Binary alloy on the hcp lattice, with V₁, V₁′, V₂ and Y

The infinite hcp lattice consists of the integer points (x, y, z) with x − y ≡ 0 mod 3 for even z and x − y ≡ 1 mod 3 for odd z, with metric R² = x² + xy + y² + 2z². Each site has an occupation n = 0 or 1, and H = Σ V nᵢnⱼ + Σ Y nᵢnⱼnₖnₗ, counting each pair once, with couplings labelled by symmetry class. A solute atom has n = 1, and a host atom n = 0. Y acts on every image of the regular tetrahedron (2,−1,0), (0,0,0), (1,1,0), (1,0,1) (2 per site).

class | R² | example | pairs per site
1 | 3 | (0,0,0) to (1,1,0), Δz = 0 | 3
1′ | 3 | (0,0,0) to (1,0,1), Δz = ±1 | 3
2 | 6 | (0,0,0) to (0,2,1) | 3

Bound the least energy per site E₀ at each concentration θ from 0 to 1, for (V₁, V₁′, V₂, Y) = (4, 1, −2, −1), (4, 1, −1, −2), (5, 3, 1, −1), (20, 6, 7, 5) and (3, 3, 1, −1).

With spatial averages θ = ⟨n⟩, P = ⟨nᵢnⱼ⟩ and U = ⟨nᵢnⱼnₖnₗ⟩, the energy per site is E = 3V₁P₁ + 3V₁′P₁′ + 3V₂P₂ + 2YU. An inequality that holds in every state of a small cluster can be averaged over all the cluster's symmetry images. That makes it a linear constraint on these moments in any configuration, periodic or not. Below, a, b, c, … are the values on a cluster's sites, in order, and brackets give the classes of their pairs. Coexisting domains of two structures attain the chord between their points (θ, E). Kanamori's method proves a chord to be E₀ by writing E minus the chord as a sum of nonnegative terms.

For (4, 1, −2, −1), E = 12P₁ + 3P₁′ − 6P₂ − 2U. A search of periodic cells suggests these structures, with moments (θ, P₁, P₁′, P₂, U):
I: the pure host; (0, 0, 0, 0, 0); E = 0
II: solute atoms only at (0,0,0), (0,2,1), with periods (0,0,2), (2,2,0), (−2,4,0) (8-site cell, D0₁₉ order); (1/4, 0, 0, 1/4, 0); E = −3/2
III: solute atoms only where x + y ≡ 0 mod 2 (4-site cell, B19 order); (1/2, 1/6, 1/6, 1/2, 0); E = −1/2
IV: host atoms only at (0,0,0), (0,2,1), with periods (0,0,2), (2,2,0), (−2,4,0) (8-site cell, D0₁₉ order); (3/4, 1/2, 1/2, 3/4, 0); E = 3
V: the pure solute; (1, 1, 1, 1, 1); E = 7

On the pair a (0,0,0), b (0,2,1) [in class 2], L₁ = ⟨b(1−a)⟩ = θ − P₂ ≥ 0.
On the regular tetrahedron a (2,−1,0), b (0,0,0), c (1,1,0), d (1,0,1) [ab, ac, bc in class 1; abcd in U], ⟨3abc(1−d) + ab(1−c) + ac(1−b) + bc(1−a)⟩ = 3P₁ − 3U, so L₂ = P₁ − U ≥ 0.
Chord I–II is exact, as E + 6θ = 6L₁ + 2L₂ + 10P₁ + 3P₁′ ≥ 0.
On (0,0,0), (1,1,0), (0,2,1) [ab in class 1; bc in 1′; ac in 2], the integer N = a+b−c has ⟨N⟩ = θ and ⟨N²⟩ = 3θ + 2P₁ − 2P₁′ − 2P₂, so N(N−1) ≥ 0 gives L₃ = θ + P₁ − P₁′ − P₂ ≥ 0.
On the regular tetrahedron a (2,−1,0), b (0,0,0), c (1,1,0), d (1,0,1), add these lines, whose means follow the arrows:
  −(a + b + c + d) → −4θ
  ab + ac + bc → 3P₁
  ad + bd + cd → 3P₁′
  −3abcd → −3U
Over 2⁴ states the least sum is −1, so L₄ = 1 − 4θ + 3P₁ + 3P₁′ − 3U ≥ 0.
Chord II–III is exact, as E − (4θ − 5/2) = (3/2)L₁ + (9/2)L₃ + (5/2)L₄ + (11/2)U ≥ 0.
On the regular tetrahedron a (2,−1,0), b (0,0,0), c (1,1,0), d (1,0,1) [ab, ac, bc in 1; ad, bd, cd in 1′; abcd in U], L₅ = ⟨a(1−b)(1−c)(1−d) + (1−a)(1−c)(1−d) + (1−a)(1−b)(1−d) + (1−a)(1−b)(1−c)⟩ = 3 − 8θ + 3P₁ + 3P₁′ − U ≥ 0.
Chord III–IV is exact, as E − (14θ − 15/2) = (3/2)L₁ + (9/2)L₃ + (5/2)L₅ + (1/2)U ≥ 0.
On (0,0,0), (1,0,1) [in class 1′], L₆ = ⟨(1−a)(1−b)⟩ = 1 − 2θ + P₁′ ≥ 0.
Chord IV–V is exact, as E − (16θ − 9) = 6L₃ + 2L₅ + 3L₆ ≥ 0.

The formation energies E − 7θ are −13/4 (II), −4 (III) and −9/4 (IV). A linear program at fixed θ also bounds E₀, starting from the range that the one-site moment leaves each term alone (Fréchet's inequalities). The table gives its bound at the θ of II, III and IV as larger clusters are admitted, and the worst gap there, relative to the 21/8 by which III beats a random arrangement with the same θ, which has E = 17/8.

θ | 1/4 | 1/2 | 3/4 | gap
each term alone (Fréchet) | −2 | −4 | 3/2 | 133%
plus L on ≤ 3 sites | −2 | −4 | 3/2 | 133%
plus L on ≤ 4 sites | −3/2 | −1/2 | 3 | 0

For (4, 1, −1, −2), E = 12P₁ + 3P₁′ − 3P₂ − 4U. The candidates are:
I: θ = 0, E = 0
II: θ = 1/4, E = −3/4
III: θ = 1/2, E = 1
V: θ = 1, E = 8

Chord I–II is exact, as E + 3θ = 3L₁ + 4L₂ + 8P₁ + 3P₁′ ≥ 0.
On a (0,0,0), b (1,1,0), c (−1,2,0), d (1,0,1), e (0,2,1) [ab, ac, bc, de in 1; ad, bd, be, ce in 1′; ae, cd in 2], N = a+b+c−d−e has ⟨N⟩ = θ and ⟨N²⟩ = 5θ + 8P₁ − 8P₁′ − 4P₂, so N(N−1) ≥ 0 gives L₇ = θ + 2P₁ − 2P₁′ − P₂ ≥ 0.
Chord II–III is exact, as E − (7θ − 5/2) = (3/4)L₁ + (5/2)L₄ + (9/4)L₇ + (7/2)U ≥ 0.
Chord III–V is exact, as E − (14θ − 6) = (3/4)L₁ + (3/4)L₄ + (7/4)L₅ + (9/4)L₇ ≥ 0.
The formation energies E − 8θ are −11/4 (II) and −3 (III). At θ = 1/2 the linear program's bound, with Fréchet's inequalities always kept, drops from 1 to 7/10 without L₄ and 1/2 without L₇. No other single L matters there.

For (5, 3, 1, −1), E = 15P₁ + 9P₁′ + 3P₂ − 2U. The candidates are:
I: θ = 0, E = 0
VI: solute atoms only where 2x + 3z ≡ 1 mod 6 (6-site cell, space group P-62m); (1/6, 0, 0, 0, 0); E = 0
VII: solute atoms only where y + 2z ≡ 0 mod 4 (8-site cell, space group Pmmn); (1/4, 0, 0, 1/6, 0); E = 1/2
VIII: solute atoms only where x ≡ 0 mod 3 (6-site cell, space group Cmcm); (1/3, 0, 1/9, 1/9, 0); E = 4/3
IX: solute atoms only where y + 2z ≡ 0, 1 mod 4 (8-site cell, space group Pnma); (1/2, 1/6, 1/6, 1/3, 0); E = 5
X: host atoms only where x ≡ 0 mod 3 (6-site cell, space group Cmcm); (2/3, 1/3, 4/9, 4/9, 0); E = 31/3
XI: host atoms only at (0,0,0), (1,3,1), with periods (0,0,2), (2,2,0), (−2,4,0) (8-site cell, space group Cmcm); (3/4, 1/2, 7/12, 1/2, 1/4); E = 55/4
XII: host atoms only where 2x + 3z ≡ 0 mod 6 (6-site cell, space group P-62m); (5/6, 2/3, 2/3, 2/3, 1/3); E = 52/3
V: θ = 1, E = 25

Chord I–VI is exact, as E = 2L₂ + 13P₁ + 9P₁′ + 3P₂ ≥ 0.
On the regular octahedron a (0,0,0), b (1,1,0), c (−1,2,0), d (1,0,1), e (−1,1,1), f (0,2,1) [ab, ac, bc, de, df, ef in 1; ad, ae, bd, bf, ce, cf in 1′; af, be, cd in 2], N = a+b+c+d+e+f has ⟨N⟩ = 6θ and ⟨N²⟩ = 6θ + 12P₁ + 12P₁′ + 6P₂, so (N−1)(N−2) ≥ 0 gives L₈ = 1 − 6θ + 6P₁ + 6P₁′ + 3P₂ ≥ 0.
Chord VI–VII is exact, as E − (6θ − 1) = 2L₂ + L₈ + 7P₁ + 3P₁′ ≥ 0.
Chord VII–VIII is exact, as E − (10θ − 2) = L₄ + L₈ + 6P₁ + U ≥ 0.
On the sites of L₂, L₉ = ⟨abc(1−d) + (1−a)(1−b)(1−c)⟩ = 1 − 3θ + 3P₁ − U ≥ 0.
On the sites of L₈, N = a+b+c+d+e+f has ⟨N⟩ = 6θ and ⟨N²⟩ = 6θ + 12P₁ + 12P₁′ + 6P₂, so (N−2)(N−3) ≥ 0 gives L₁₀ = 1 − 4θ + 2P₁ + 2P₁′ + P₂ ≥ 0.
Chord VIII–IX is exact, as E − (22θ − 6) = L₄ + 2L₉ + 3L₁₀ + 3U ≥ 0.
On the sites of L₈, N = a+b+c+d+e+f has ⟨N⟩ = 6θ and ⟨N²⟩ = 6θ + 12P₁ + 12P₁′ + 6P₂, so (N−3)(N−4) ≥ 0 gives L₁₁ = 2 − 6θ + 2P₁ + 2P₁′ + P₂ ≥ 0.
Chord IX–X is exact, as E − (32θ − 11) = L₅ + 2L₉ + 3L₁₁ + U ≥ 0.
On (0,0,0), (1,1,0) [in class 1], L₁₂ = ⟨(1−a)(1−b)⟩ = 1 − 2θ + P₁ ≥ 0.
On the sites of L₈, N = a+b+c+d+e+f has ⟨N⟩ = 6θ and ⟨N²⟩ = 6θ + 12P₁ + 12P₁′ + 6P₂, so (N−4)(N−5) ≥ 0 gives L₁₃ = 10 − 24θ + 6P₁ + 6P₁′ + 3P₂ ≥ 0.
Chord X–XI is exact, as E − (41θ − 17) = L₅ + L₉ + 3L₁₂ + L₁₃ ≥ 0.
On the sites of L₁, L₁₄ = ⟨(1−a)(1−b)⟩ = 1 − 2θ + P₂ ≥ 0.
Chord XI–XII is exact, as E − (43θ − 37/2) = 2L₅ + 6L₁₂ + (1/2)L₁₃ + (3/2)L₁₄ ≥ 0.
Chord XII–V is exact, as E − (46θ − 21) = 2L₅ + 3L₆ + 9L₁₂ + 3L₁₄ ≥ 0.
The formation energies E − 25θ are −25/6 (VI), −23/4 (VII), −7 (VIII), −15/2 (IX), −19/3 (X), −5 (XI) and −7/2 (XII). At θ = 1/3 the linear program's bound drops from 4/3 to 1 without L₄. No other single L matters there.

For (20, 6, 7, 5), E = 60P₁ + 18P₁′ + 21P₂ + 10U. The candidates are:
I: θ = 0, E = 0
VI: θ = 1/6, E = 0
XIII: solute atoms only at (0,0,0), (2,1,1), with periods (0,0,2), (2,2,0), (−2,4,0) (8-site cell, space group Cmcm); (1/4, 0, 1/12, 0, 0); E = 3/2
VIII: θ = 1/3, E = 13/3
XIV: solute atoms only where x + y + z ≡ 0 mod 2 (4-site cell, space group Pmmn); (1/2, 1/6, 1/3, 0, 0); E = 16
X: θ = 2/3, E = 112/3
XV: host atoms only where y + 2z ≡ 0 mod 4 (8-site cell, space group Pmmn); (3/4, 1/2, 1/2, 2/3, 0); E = 53
XII: θ = 5/6, E = 208/3
V: θ = 1, E = 109

Chord I–VI is exact, as E = 60P₁ + 18P₁′ + 21P₂ + 10U ≥ 0.
Chord VI–XIII is exact, as E − (18θ − 3) = 3L₈ + 42P₁ + 12P₂ + 10U ≥ 0.
On the regular tetrahedron a (2,−1,0), b (0,0,0), c (1,1,0), d (1,0,1) [ab, ac, bc in 1; ad, bd, cd in 1′], N = a+b+c−d has ⟨N⟩ = 2θ and ⟨N²⟩ = 4θ + 6P₁ − 6P₁′, so N(N−1) ≥ 0 gives L₁₅ = θ + 3P₁ − 3P₁′ ≥ 0.
On a (0,0,0), b (1,1,0), c (−1,2,0), d (0,3,0), e (1,0,1), f (−1,1,1), g (0,2,1), add:
  −(a + b + c + e + f) → −5θ
  ab + ac + bc + bd + cd + ef + eg + fg → 8P₁
  ae + af + be + cf − dg → 3P₁′
  ag + bf + ce → 3P₂
  −bcdg → −U
Over 2⁷ states the least sum is −1, so L₁₆ = 1 − 5θ + 8P₁ + 3P₁′ + 3P₂ − U ≥ 0.
Chord XIII–VIII is exact, as E − (34θ − 7) = L₈ + 2L₁₅ + 6L₁₆ + 16U ≥ 0.
On a (2,−1,0), b (0,0,0), c (3,0,0), d (1,1,0), e (2,2,0), f (1,0,1), g (2,1,1), k (0,2,1), add:
  −(a + c) → −2θ
  ab + ac + ad + bd + cd + ce + de + fg + fk + gk → 10P₁
  −(bf + df + dg + dk + eg) → −5P₁′
  ag + cf → 2P₂
  −(abdf + cdeg + dfgk) → −3U
Over 2⁸ states the least sum is −1, so L₁₇ = 1 − 2θ + 10P₁ − 5P₁′ + 2P₂ − 3U ≥ 0.
Chord VIII–XIV is exact, as E − (70θ − 19) = 17L₁₀ + 2L₁₅ + 2L₁₇ + 16U ≥ 0.
On the regular tetrahedron a (2,−1,0), b (0,0,0), c (1,1,0), d (1,0,1) [ad, bd, cd in class 1′; abcd in U], L₁₈ = ⟨ad(1−b)(1−c) + d(1−a)(1−c) + d(1−a)(1−b)⟩ = 2θ − 3P₁′ + U ≥ 0.
Chord XIV–X is exact, as E − (128θ − 48) = 6L₉ + 21L₁₁ + 8L₁₈ + 8U ≥ 0.
Chord X–XV is exact, as E − (188θ − 88) = 18L₁₂ + 7L₁₃ + 8L₁₈ + 2U ≥ 0.
Chord XV–XII is exact, as E − (196θ − 94) = 6L₆ + 18L₁₂ + 7L₁₃ + 10L₁₈ ≥ 0.
Chord XII–V is exact, as E − (238θ − 129) = 48L₆ + 60L₁₂ + 21L₁₄ + 10L₁₈ ≥ 0.
The formation energies E − 109θ are −109/6 (VI), −103/4 (XIII), −32 (VIII), −77/2 (XIV), −106/3 (X), −115/4 (XV) and −43/2 (XII).

For (3, 3, 1, −1), E = 9P₁ + 9P₁′ + 3P₂ − 2U. The candidates are:
I: θ = 0, E = 0
VI: θ = 1/6, E = 0
VII: θ = 1/4, E = 1/2
VIII: θ = 1/3, E = 4/3
IX: θ = 1/2, E = 4
XVI: host atoms only at (2,−4,0), (0,0,0), (7,1,0), (−7,2,0), (2,2,0), (1,4,0), (1,7,0), (0,−7,1), (0,−4,1), (1,0,1), (−7,1,1), (−4,1,1), (2,1,1), (0,5,1), with periods (0,0,2), (3,3,0), (9,−9,0) (36-site cell, space group P2₁/m); (11/18, 1/3, 19/54, 8/27, 1/6); E = 121/18
XVII: host atoms only where x + y + 3z ≡ 0, 2 mod 6 (12-site cell, space group Pmmn); (2/3, 7/18, 4/9, 1/3, 1/6); E = 49/6
XII: θ = 5/6, E = 40/3
V: θ = 1, E = 19

Chord I–VI is exact, as E = 2L₂ + 7P₁ + 9P₁′ + 3P₂ ≥ 0.
Chord VI–VII is exact, as E − (6θ − 1) = 2L₂ + L₈ + P₁ + 3P₁′ ≥ 0.
Chord VII–VIII is exact, as E − (10θ − 2) = L₄ + L₈ + U ≥ 0.
Chord VIII–IX is exact, as E − (16θ − 4) = L₄ + 3L₁₀ + U ≥ 0.
On a (2,−1,0), b (0,0,0), c (3,0,0), d (1,1,0), e (−1,2,0), f (2,2,0), g (0,3,0), k (3,−1,1), l (1,0,1), m (−1,1,1), o (2,1,1), p (0,2,1), r (1,3,1), add:
  −3(a + b + c + e + f + g + k + m + r) − 6(l + o + p) − 8d → −53θ
  ac + ad + bd + be + cd + de + df + dg + fg + kl + ko + lm + lo + lp + mp + op + or + pr → 18P₁
  2(dl + do + dp) + ak + al + bl + bm + ck + co + em + ep + fo + fr + gp + gr → 18P₁′
  ao + bp + cl + dk + dm + dr + el + fp + go → 9P₂
  −(abdl + cdfo + degp) → −3U
Over 2¹³ states the least sum is −18, so L₁₉ = 18 − 53θ + 18P₁ + 18P₁′ + 9P₂ − 3U ≥ 0.
Chord IX–XVI is not proved: E − ((49/2)θ − 83/10) = (7/20)L₄ + (13/20)L₅ + (21/10)L₁₁ + (1/10)L₁₉ ≥ 0 falls 1/20 short, at moments (3/5, 1/3, 1/3, 4/15, 1/5) for which no structure was found.
Chord XVI–XVII is not proved: E − (26θ − 129/14) = (8/7)L₅ + (3/14)L₁₁ + (3/14)L₁₄ + (2/7)L₁₉ ≥ 0 falls 1/21 short, at moments (9/14, 8/21, 17/42, 2/7, 3/14) for which no structure was found.
Chord XVII–XII is exact, as E − (31θ − 25/2) = 2L₅ + (1/2)L₁₃ + (3/2)L₁₄ ≥ 0.
Chord XII–V is exact, as E − (34θ − 15) = 2L₅ + 3L₆ + 3L₁₂ + 3L₁₄ ≥ 0.
The formation energies E − 19θ are −19/6 (VI), −17/4 (VII), −5 (VIII), −11/2 (IX), −44/9 (XVI), −9/2 (XVII) and −5/2 (XII). At θ = 1/2 the linear program's bound drops from 4 to 23/6 without L₄. No other single L matters there.

The searches whose results were kept took 4 s.